Six particles with springs and Coulomb repulsion in two dimensions: the lowest level of each permutation symmetry

Six particles of equal mass move in the two-dimensional continuum at zero total momentum, with H = Σpᵢ²/2m + Σv(rᵢⱼ) over 15 pairs and v(r) = r² + 0.5/r. Units are ħ = m = 1. Functions of their positions are sorted by Young diagrams, from the symmetric [6] to the antisymmetric [1,1,1,1,1,1]. Bound the bottom E of the spectrum for each diagram. Which orderings follow?

Bounds and ranges are rounded outwards (lower ends down, upper ends up). Gaps come from the printed numbers.

Pairs. At zero total momentum H is the sum over pairs of ap² + v with a = 2/6 (Hall–Post), so an even pair is above that operator's lowest even level, and an odd pair above its lowest odd one. These are at least 2.120 and 2.869. On average, even pairs outnumber odd ones by the diagram's content, Σ(column − row).
Stars. H is also half the sum, over each choice of a central particle, of the others moving independently around it in ap² + v with a = 1/5 (Lévy-Leblond). They must fill its levels as if each column of the diagram were one kind of fermion. Let Fₙ be the sum of the lowest n states; labels such as 1p count the levels within a partial wave. A column of length n then contributes [(6 − n)Fₙ + nFₙ₋₁]/2. The lowest states are at or above 1.918 (1s), 2.414 (1p ×2) and 3.166 (1d ×2).
diagram | content | even, odd pairs | pairs: E ≥
[6] | 15 | 15, 0 | 31.80
[5,1] | 9 | 12, 3 | 34.04
[4,2] | 5 | 10, 5 | 35.54
[4,1,1] | 3 | 9, 6 | 36.29
[3,3] | 3 | 9, 6 | 36.29
[3,2,1] | 0 | 7.5, 7.5 | 37.41
[3,1,1,1] | −3 | 6, 9 | 38.54
[2,2,2] | −3 | 6, 9 | 38.54
[2,2,1,1] | −5 | 5, 10 | 39.29
[2,1,1,1,1] | −9 | 3, 12 | 40.78
[1,1,1,1,1,1] | −15 | 0, 15 | 43.03
Stars beat pairs for none of these; for [1,1,1,1,1,1] they give 3 F₅ ≥ 39.23.

Upper bounds come from one determinant for each column, a product that has exactly that symmetry because the columns fill nested sets of oscillator orbitals, the lowest being exp(−r²/2s), filled in the order x, y, xx, xy, …. With Q quanta, their internal kinetic energy is (Q + 5)/2s, and their potential energy is a sum of Talmi integrals Iₖ, the means of v in the densities r²ᵏ exp(−r²/2s). As v is convex in r², any tangent α + λr² lies below it, and that solvable problem bounds E from the same side (envelope theory). The gap to the best lower bound is relative to the trial state's kinetic energy.
diagram | Q | ⟨V⟩ | s | E ≤ | envelope: E ≥ | gap
[6] | 0 | 15I₀ | 0.432 | 33.05 | 26.57 | 22%
[5,1] | 1 | 12I₀ + 3I₁ | 0.397 | 35.28 | 29.35 | 16%
[4,2] | 2 | (39/4)I₀ + (9/2)I₁ + (3/4)I₂ | 0.373 | 37.66 | 32.26 | 23%
[4,1,1] | 2 | 9I₀ + 6I₁ | 0.371 | 37.37 | 32.26 | 11%
[3,3] | 3 | (33/4)I₀ + (9/2)I₁ + (9/4)I₂ | 0.357 | 40.24 | 35.25 | 35%
[3,2,1] | 3 | 7I₀ + 7I₁ + I₂ | 0.354 | 39.75 | 35.25 | 21%
[3,1,1,1] | 4 | (23/4)I₀ + (35/4)I₁ − (7/4)I₂ + (9/4)I₃ | 0.343 | 42.53 | 38.32 | 30%
[2,2,2] | 4 | 5I₀ + 8I₁ + 2I₂ | 0.341 | 42.08 | 38.32 | 27%
[2,2,1,1] | 5 | (69/16)I₀ + (153/16)I₁ − (33/16)I₂ + (51/16)I₃ | 0.334 | 45.12 | 41.45 | 25%
[2,1,1,1,1] | 6 | (21/8)I₀ + (93/8)I₁ − (33/8)I₂ + (39/8)I₃ | 0.326 | 47.63 | 44.62 | 18%
[1,1,1,1,1,1] | 8 | 15I₁ − 9I₂ + 9I₃ | 0.315 | 52.96 | 51.05 | 9.3%

What follows. The bounds order 42 of the 55 pairs of diagrams, through chains of these steps: [6] is below [5,1]; [5,1] is below [4,2], [4,1,1] and [3,3]; [4,2] is below [3,1,1,1], [2,2,2] and [2,2,1,1]; [4,1,1] is below [3,2,1], [3,1,1,1] and [2,2,2]; [3,3] and [3,2,1] are below [2,2,1,1] and [2,1,1,1,1]; [3,1,1,1] and [2,2,2] are below [2,1,1,1,1]; and more. The step from [6] to [5,1] costs between 0.9 and 3.5.